The transverse-field Ising model on a polyhedron of 2 triangles, 4 quadrilaterals and 1 hexagon, at Γ = 1

With Pauli matrices on 9 sites, H = C − Γ Σ Xᵢ and C = Σ J ZᵢZⱼ over 14 bonds:
J = −1 on 1–2, 1–7, 1–8, 2–3, 2–9, 3–4, 3–5, 4–5, 4–9, 5–6, 6–7, 6–9, 7–8, 8–9
Bound the lowest energy E₀.

Bounds are rounded outwards (lower ones down, upper ones up), and the values g(b) are rounded down before they are summed. Errors come from the printed bounds.

C is least, −14, in 2 configurations, such as all up. So −14 − 9×1 = −23 ≤ E₀ ≤ −14. Give each site half of its bonds' energy, of size at most ½Σ|J|. Xᵢ anticommutes with that, so E₀ ≥ −8×√(1² + 1.5²) − √(1² + 2²) ≥ −16.659.

No off-diagonal element is positive, so E₀ ≥ min Hψ/ψ over configurations, for any ψ > 0 (Barta). Take ψ = r^(C/2) with r = 0.65. If flipping site i raises C by 2bᵢ, then Hψ/ψ = Σ g(bᵢ) with g(b) = −b/2 − 0.65ᵇ, which is at least −2.179 at b = 4, −1.775 at 3, −1.423 at 2, −1.15 at 1, −1 at 0, −1.039 at −1, −1.367 at −2, −2.142 at −3, −3.603 at −4. The worst configuration at each value of C:
C | configurations | down spins of the worst | Hψ/ψ
−14 | 2 | {} | g(4) + 8g(3) ≥ −16.379
−8 | 20 | {1} | g(4) + 4g(3) + 3g(1) + g(−3) ≥ −14.871
−6 | 30 | {1…8} | 4g(3) + 4g(1) + g(−4) ≥ −15.303
−4 | 40 | {2…6} | 3g(3) + 3g(1) + 2g(−1) + g(−2) ≥ −12.22
−2 | 96 | {2,4} | 3g(3) + 2g(1) + g(0) + g(−1) + 2g(−3) ≥ −13.948
0 | 128 | {1…6,8} | 2g(3) + 3g(1) + 2g(−1) + g(−3) + g(−4) ≥ −14.823
2 | 94 | {2…6,8} | 2g(3) + g(1) + 4g(−1) + g(−3) + g(−4) ≥ −14.601
4 | 56 | {2,4,6} | g(3) + 2g(1) + 2g(−1) + g(−2) + 3g(−3) ≥ −13.946
6 | 32 | {1,2,3,4,6,8} | 3g(1) + 2g(−1) + 3g(−3) + g(−4) ≥ −15.557
8 | 12 | {1,2,4,6,8} | g(1) + 4g(−1) + 3g(−3) + g(−4) ≥ −15.335
10 | 2 | {2,4,6,8} | 4g(−1) + 4g(−3) + g(−4) ≥ −16.327
So Barta's bound is E₀ ≥ −16.379.

The eigenvector certifies −15.47929 ≤ E₀ ≤ −15.47928. It has mean X ≈ 0.33, and weight ≈ 0.77 on the 2 minima of C. Optimized Barta and Rayleigh bounds, with sizes counted after symmetry, and errors from that upper end relative to the 1.47928 that it gains below −14:
  log ψ ∝ C (1 parameter): −16.371 (60%) and −15.133 (23%)
  a weight per bond (5 parameters): −16.101 (42%) and −15.176 (21%)
  + ZᵢZⱼ at distance 2 (11 parameters): −15.665 (13%) and −15.398 (5.5%)
  + all ZᵢZⱼ (13 parameters): −15.616 (9.2%) and −15.419 (4.1%)
  + any function of each bᵢ (18 parameters): −15.521 (2.8%) and −15.461 (1.2%)
Minimizing ⟨H⟩ subject only to ⟨O†O⟩ ≥ 0 needs no enumeration. It gives −15.722 (16%; 43 moments) with O spanned by 1 and single Paulis, −15.722 (16%; 88 moments) with bond ZZ too and −15.498 (1.3%; 511 moments, 0.4 s) with all bond strings.

The two simple lower bounds at other fields, each retuned:
Γ | anticommutation ≥ | r | Barta ≥ | E₀ ≤
0.25 | −14.19 | 0.43 | −14.17 | −14.09
3 | −30.44 | 0.8448 | −30.00 | −28.36
10 | −91.10 | 0.9506 | −90.90 | −90.35